Proving Temple's hypothesis for ¹A′, ³A′ and ³A″ in LiHeH⁴⁺ (isosceles triangle with apex angle 90°, R = 2 bohr)

Two electrons move in the continuum around fixed nuclei: He and H are each a distance R from Li, at an angle of 90°, where R = 2. In atomic units Ĥ = h₁ + h₂ + 1/r₁₂, with h = −∇²/2 − 2/r_He − 3/r_Li − 1/r_H. Energies omit the nuclear repulsion, 3/2 + 6/2 + 2/2.828 ≈ 5.207. The point group is Cs, with He at (1.37, 0, 0), Li at (−0.57, −0.49, 0) and H at (−1.05, 1.46, 0). In each of the sectors ¹A′ (totally symmetric), ³A′ and ³A″ (transforming like z), the levels are E₀ ≤ E₁ ≤ …, with each multiplet counted once. How much repulsion must a bound on E₁ keep for Temple's inequality to bound E₀?

Bounds are rounded outwards (lower ones and ρ down, upper ones up). Gaps and widths come from the printed numbers, and the gaps are rounded up.

For a normalized ψ of K symmetrized correlated Gaussians, λ = ⟨Ĥ⟩ is an upper bound and r = (Ĥ − λ)ψ is the residual. If λ < ρ ≤ E₁, then (Ĥ − E₀)(Ĥ − ρ) ≥ 0, which gives Temple's E₀ ≥ λ − ‖r‖²/(ρ − λ). Even with half its kinetic energy, h is certified to stay above −11.9. So with T the electrons' kinetic energy and any s > 0, Ĥ + c ≥ (T + s)/2 for c = 23.8 + s/2. Dividing the product by Ĥ + c discounts the residual's short wavelengths, and gives the weighted bound E₀ ≥ λ − μ(ρ + c)/(ρ − λ) for a certified μ ≥ 2⟨r|(T + s)⁻¹|r⟩. Both norms are rounded up far enough to cover the rounding of λ.

The states of h below −0.93 are counted by the eigenvalues above 1 of its Birman–Schwinger kernel. Expanding that in 1950 Sturmians, with a bound on the rest, shows that eigenvalue number 28 is at most 0.976, so there are only 27: 18×a′ + 9×a″. Gaussian orbitals |i⟩ approximate those, and 6×a′ + 2×a″ more, marked °, allow for correlation. Bounds on their residuals prove h ≥ Σ eᵢ|i⟩⟨i| − 0.93(1 − P), where P projects on all 35. These are the main ones used below, with their radius about the centre of charge, their mean inverse distance from each kind of centre (which shows where they sit) and their e:

orbital | √⟨r²⟩ | ⟨1/r_He⟩ | ⟨1/r_Li⟩ | ⟨1/r_H⟩ | e
1a′ | 0.920 | 0.51 | 2.98 | 0.50 | −6.015
2a′ | 1.47 | 1.96 | 0.60 | 0.37 | −3.901
3a′ | 1.64 | 0.48 | 0.75 | 1.01 | −2.827
1a″ | 1.62 | 0.53 | 0.80 | 0.46 | −2.508
4a′ | 1.6 | 0.84 | 0.85 | 0.44 | −2.329
5a′ | 2.1 | 0.45 | 0.80 | 0.44 | −2.251
7a′ | 2.3 | 0.43 | 0.63 | 0.71 | −1.810
2a″ | 2.2 | 0.61 | 0.53 | 0.37 | −1.780
8a′ | 2.8 | 0.59 | 0.43 | 0.33 | −1.657
3a″ | 2.4 | 0.39 | 0.48 | 0.49 | −1.605
9a′ | 3.0 | 0.35 | 0.45 | 0.44 | −1.459
4a″ | 3.3 | 0.34 | 0.43 | 0.31 | −1.354
8a″ | 4.1 | 0.33 | 0.32 | 0.25 | −1.018
11a″° | 2.5 | 0.69 | 1.01 | 0.39 | −0.272

Without repulsion a configuration has its bare energy, the sum of its e. A state with an electron outside P is only known to lie above −6.015 − 0.93 = −6.945, a ceiling on every bound from these orbitals. Bazley's projection restores part of the repulsion: by Cauchy–Schwarz, 1/r₁₂ is at least the operator that is (Q r₁₂ Q)⁻¹ on a set Q of configurations and 0 elsewhere, so that replacement lowers every level. A bound is set either by an eigenvalue of the matrix inside Q or by something left outside. Q starts from the lowest two configurations. Each later step adds the lowest one outside if that holds the bound down, and otherwise the one that gains most at that step. The first few give a certificate: with their bare energies D on a diagonal and a rounded matrix M ≥ Q r₁₂ Q, completing squares in D + M⁻¹ − x leaves as many negative ones as there are eigenvalues below x. That is done with the exact M⁻¹ and shown rounded, without terms under 0.0005, and rounding M and x can leave it a little below the table's row for the same configurations. The conclusions use each table's last row, and not these short certificates. Each table also shows how far below λ the two bounds on E₀ fall with that ρ, rounded up.

¹A′ has 24·25/2 (a′⊗a′) + 11·12/2 (a″⊗a″) = 366 configurations. With K = 256 (25 s), λ = −10.3287568, ‖r‖² = 0.314, s = 5, c = 26.3 and μ = 2.22×10⁻⁶.

added to Q | its bare energy | ρ set by | ρ | ρ − λ | Temple gap | weighted gap
nothing |  | 1a′ 2a′ | −9.916 | 0.4127568 | 0.761 | 0.0000882
(1a′)² | −6.015 − 6.015 = −12.030 | 1a′ 2a′ | −9.916 | 0.4127568 | 0.761 | 0.0000882
1a′ 2a′ | −6.015 − 3.901 = −9.916 | Q's matrix | −9.392 | 0.9367568 | 0.336 | 0.0000401
1a′ 4a′ | −6.015 − 2.329 = −8.344 | Q's matrix | −9.377 | 0.9517568 | 0.330 | 0.0000395
1a′ 7a′ | −6.015 − 1.810 = −7.825 | Q's matrix | −9.374 | 0.9547568 | 0.329 | 0.0000394
1a′ 8a′ | −6.015 − 1.657 = −7.672 | Q's matrix | −9.370 | 0.9587568 | 0.328 | 0.0000393
(2a′)² | −3.901 − 3.901 = −7.802 | Q's matrix | −9.368 | 0.9607568 | 0.327 | 0.0000392
all 366 |  | Q's matrix | −9.342 | 0.9867568 | 0.319 | 0.0000382

Dropping the repulsion already gives ρ > λ. For the first three, with x = −9.378:

rows of M | rows of M⁻¹, to four decimals | diagonal of D + M⁻¹ − x
0.737  −0.131  −0.047 | 1.3793  0.1036  0.0631 | −1.2727
−0.131  1.954  −0.344 | 0.1036  0.5398  0.1196 | 0.0018
−0.047  −0.344  1.593 | 0.0631  0.1196  0.6554 | 1.6894

The quadratic form is about 1.689(v₃ + 0.037v₁ + 0.071v₂)² − 1.275(v₁ − 0.078v₂)² + 0.0010v₂². Outside Q nothing is below 1a′ 3a′ at −8.842, so E₁ ≥ −9.378, against the table's −9.377.

³A′ has 24·23/2 (a′⊗a′) + 11·10/2 (a″⊗a″) = 331 configurations. With K = 256 (24 s), λ = −9.3643616, ‖r‖² = 0.287, s = 5, c = 26.3 and μ = 3.33×10⁻⁶.

added to Q | its bare energy | ρ set by | ρ | ρ − λ | Temple gap | weighted gap
nothing |  | 1a′ 3a′ | −8.842 | 0.5223616 | 0.550 | 0.0001113
1a′ 2a′ | −6.015 − 3.901 = −9.916 | 1a′ 3a′ | −8.842 | 0.5223616 | 0.550 | 0.0001113
1a′ 3a′ | −6.015 − 2.827 = −8.842 | 1a′ 4a′ | −8.344 | 1.0203616 | 0.282 | 0.0000587
1a′ 4a′ | −6.015 − 2.329 = −8.344 | Q's matrix | −8.281 | 1.0833616 | 0.265 | 0.0000554
1a′ 7a′ | −6.015 − 1.810 = −7.825 | Q's matrix | −8.273 | 1.0913616 | 0.263 | 0.0000551
1a′ 9a′ | −6.015 − 1.459 = −7.474 | 1a′ 5a′ | −8.266 | 1.0983616 | 0.262 | 0.0000547
1a′ 5a′ | −6.015 − 2.251 = −8.266 | Q's matrix | −8.265 | 1.0993616 | 0.262 | 0.0000547
all 331 |  | Q's matrix | −8.236 | 1.1283616 | 0.255 | 0.0000534

Dropping the repulsion already gives ρ > λ. For the first three, with x = −8.282:

rows of M | rows of M⁻¹, to four decimals | diagonal of D + M⁻¹ − x
1.997  −0.051  −0.288 | 0.5136  0.0127  0.0871 | −1.1204
−0.051  1.784  0.041 | 0.0127  0.5612  −0.0114 | 0.0012
−0.288  0.041  1.693 | 0.0871  −0.0114  0.6058 | 0.5438

The quadratic form is about −1.120(v₁ − 0.011v₂ − 0.078v₃)² + 0.551(v₃ − 0.019v₂)² + 0.0011v₂². Outside Q nothing is below 1a′ 5a′ at −8.266, so E₁ ≥ −8.282, against the table's −8.281.

³A″ has 24·11 (a′⊗a″) = 264 configurations. With K = 256 (41 s), λ = −7.856495, ‖r‖² = 0.314, s = 5, c = 26.3 and μ = 2.14×10⁻⁵.

added to Q | its bare energy | ρ set by | ρ | ρ − λ | Temple gap | weighted gap
nothing |  | 1a′ 2a″ | −7.795 | 0.061495 | 5.11 | 0.006440
1a′ 1a″ | −6.015 − 2.508 = −8.523 | 1a′ 2a″ | −7.795 | 0.061495 | 5.11 | 0.006440
1a′ 2a″ | −6.015 − 1.780 = −7.795 | 1a′ 3a″ | −7.620 | 0.236495 | 1.33 | 0.001691
1a′ 3a″ | −6.015 − 1.605 = −7.620 | 1a′ 4a″ | −7.369 | 0.487495 | 0.645 | 0.000832
1a′ 4a″ | −6.015 − 1.354 = −7.369 | Q's matrix | −7.351 | 0.505495 | 0.622 | 0.000803
1a′ 8a″ | −6.015 − 1.018 = −7.033 | Q's matrix | −7.344 | 0.512495 | 0.613 | 0.000792
1a′ 11a″° | −6.015 − 0.272 = −6.287 | Q's matrix | −7.336 | 0.520495 | 0.604 | 0.000780
all 264 |  | Q's matrix | −7.322 | 0.534495 | 0.588 | 0.000760

Dropping the repulsion already gives ρ > λ. For the first three, with x = −7.352:

rows of M | rows of M⁻¹, to four decimals | diagonal of D + M⁻¹ − x
1.660  −0.284  −0.160 | 0.6191  0.0749  0.0403 | −0.5519
−0.284  2.349  −0.005 | 0.0749  0.4348  0.0057 | −0.0082
−0.160  −0.005  2.465 | 0.0403  0.0057  0.4083 | 0.1403

The quadratic form is about −0.552(v₁ − 0.136v₂ − 0.073v₃)² + 0.143(v₃ + 0.078v₂)² + 0.0011v₂². Outside Q nothing is below 1a′ 4a″ at −7.369, so E₁ ≥ −7.369.

Below, E₀ is enclosed by λ and the smallest gap. Separate Ritz calculations bound E₁ from above. The width of E₀'s enclosure is given relative to the ionization energy (the ion's ground energy, from a separate trial function, less this level's upper bound: −6.011 + 10.328 = 4.317 for ¹A′, −6.011 + 9.364 = 3.353 for ³A′, −6.011 + 7.856 = 1.845 for ³A″).

sector | leading configurations of E₀ → E₁ (uncertified) | E₀ | width | E₁ | E₁ − E₀
¹A′ | (1a′)² (95%) → 1a′ 2a′ (95%) | [−10.3287950, −10.3287568] | 0.00088% | [−9.342, −9.306] | [0.986, 1.023]
³A′ | 1a′ 2a′ (over 99%) → 1a′ 3a′ (96%) | [−9.3644150, −9.3643616] | 0.0016% | [−8.236, −8.219] | [1.128, 1.146]
³A″ | 1a′ 1a″ (94%) → 1a′ 2a″ (91%) | [−7.857255, −7.856495] | 0.041% | [−7.322, −7.300] | [0.534, 0.558]

The second Ritz value of ψ's Gaussians, −8.187 in ³A′, is above E₁ and would be a false ρ. The lowest triplet is ³A′, as the same methods give ³A″ ≥ −7.857255.